Freezing one spin at a time: a lower bound for a C₁₂H₁₂ dication with one hexagon in the Hubbard model

The neutral parent is C₁₂H₁₂, with the SMILES [CH2]C(=C)c1cccc(C([CH2])=C)c1. Its 12 carbons, numbered in that order, have one π orbital each, and the 12 bonds are 1–2–3, 4–5–…–10, 2–4, 4–12, 8–12 and 9–11. The Hamiltonian is H = −t Σ hᵢⱼ + U Σ nᵢ↑nᵢ↓, where hᵢⱼ = Σσ (c†ᵢσ cⱼσ + h.c.) hops along a bond. Here t = 1 and U = 2, so energies are in units of t.

We bound E₀, the lowest energy of this finite lattice model with 10 π electrons, from below using only 12×12 matrices.

Bounds are rounded outwards (lower ones down, upper ones up), unless marked “about”. Gaps and percentages come from the printed numbers.

The Hückel levels are ±2.288, ±1.848, ±1.414, ±0.874, ±0.765 and 0 (twice), so 10 free electrons close a shell below a gap of 0.765. Minimizing the one-body part and the interaction separately gives about −14.38. From above, the best determinant found, which breaks spin symmetry with |n↑ − n↓| up to 0.42, gives −9.993 and a Lanczos vector of spin 0 over 627,264 determinants gives E₀ ≤ −10.711, a correlation energy of 0.718.

Every multiplet has a state with five electrons of each spin. Write H = H↑ + H↓, where H↑ has the up spins' one-body terms and half of the interaction. The down electrons don't move in H↑ (a Falicov–Kimball model), so its minimum is found by freezing them on five atoms, raising those by 1, and filling the lowest five levels. H↓ has the same minimum. There are 792 patterns, in 221 symmetry classes, and all were bounded in interval arithmetic in 0.02 s. These are the lowest eight and the highest two. A bond is cut if just one of its ends holds a frozen electron.

frozen on | equivalent patterns | bonds cut | moving electrons there | energy ≥
{1, 3, 6, 10, 11} | 1 | 6 | 0.94 | −5.9823
{1, 3, 4, 10, 11} | 2 | 7 | 0.95 | −5.9800
{1, 3, 5, 10, 11} | 2 | 6 | 0.99 | −5.9530
{1, 3, 10, 11, 12} | 1 | 6 | 0.99 | −5.9504
{1, 3, 4, 6, 10} | 4 | 8 | 1.04 | −5.8222
{1, 2, 3, 10, 11} | 2 | 3 | 1.24 | −5.8177
{1, 3, 6, 8, 10} | 4 | 8 | 1.05 | −5.8163
{1, 3, 4, 8, 10} | 4 | 9 | 1.06 | −5.8134
{4, 5, 6, 7, 8} | 1 | 4 | not unique | −4.8157
{4, 5, 6, 8, 12} | 2 | 4 | not unique | −4.8155

With {1, 3, 6, 10, 11} frozen, the filled levels are −2.191, −1.675, −1, −0.577 and −0.539, and the next is 1.000. Before rounding, the filled levels add up to the table's first energy, so E₀ ≥ 2×(−5.9823) = −11.9646. That closes 66% of the distance from −14.38 to the upper bound and leaves 175% of the correlation energy.

Nothing yet makes the frozen and the moving electrons share one density, as the two spins do at Sᶻ = 0 in any multiplet. Adding Σ wᵢ(nᵢ↑ − nᵢ↓) to H↑ and subtracting it from H↓ leaves H unchanged, and keeps the halves mirror images. A moving electron now pays wᵢ and a frozen one −wᵢ. The table gives mean densities per spin and atom for the pattern above, each rounded on its own, and tuned values of w, with w₁ = 0.

equivalent atoms | frozen | moving | trial state | w
1, 3, 10, 11 | 1 | 0.16 | 0.31 | 0
2, 9 | 0 | 0.64 | 0.42 | 0.23
4, 8 | 0 | 0.48 | 0.50 | 0.23
5, 7 | 0 | 0.61 | 0.48 | 0.21
6 | 1 | 0.32 | 0.49 | 0.22
12 | 0 | 0.59 | 0.48 | 0.2

lowest patterns now | bonds cut | filled levels' sum ≥ | Σw over the pattern | energy ≥
{1, 2, 5, 7, 9} | 9 | −4.5831 | 0.88 | −5.4631
{2, 5, 7, 9, 12} | 12 | −4.3824 | 1.08 | −5.4624
{1, 2, 5, 7, 10} | 7 | −4.8093 | 0.65 | −5.4593
{1, 5, 7, 9, 12} | 10 | −4.6070 | 0.85 | −5.4570
{1, 2, 7, 9, 12} | 9 | −4.5851 | 0.87 | −5.4551
{1, 2, 5, 9, 12} | 9 | −4.5839 | 0.87 | −5.4539

So E₀ ≥ 2×(−5.4631) = −10.9262, and the gap shrinks by 83%, to 30% of the correlation energy. For other U and electron numbers N the same steps give:

U | N | a lowest pattern at w = 0 | bonds cut | E₀ ≥ | with tuned w | E₀ ≤ (determinant)
−4 | 10 | {2, 5, 7, 9, 12} | 12 | −27.836 | −27.408 | −25.533
0.5 | 10 | {1, 3, 4, 10, 11} | 7 | −13.668 | −13.329 | −13.259
4 | 10 | {1, 3, 6, 10, 11} | 6 | −10.502 | −9.295 | −7.118
8 | 10 | {1, 3, 6, 10, 11} | 6 | −9.049 | −7.848 | −4.997
16 | 10 | {1, 3, 6, 10, 11} | 6 | −8.026 | −7.091 | −4.272
2 | 8 | {1, 3, 10, 11} | 4 | −11.694 | −10.899 | −10.127
2 | 12 | {1, 3, 4, 6, 8, 9} | 11 | −10.275 | −10.275 | −9.077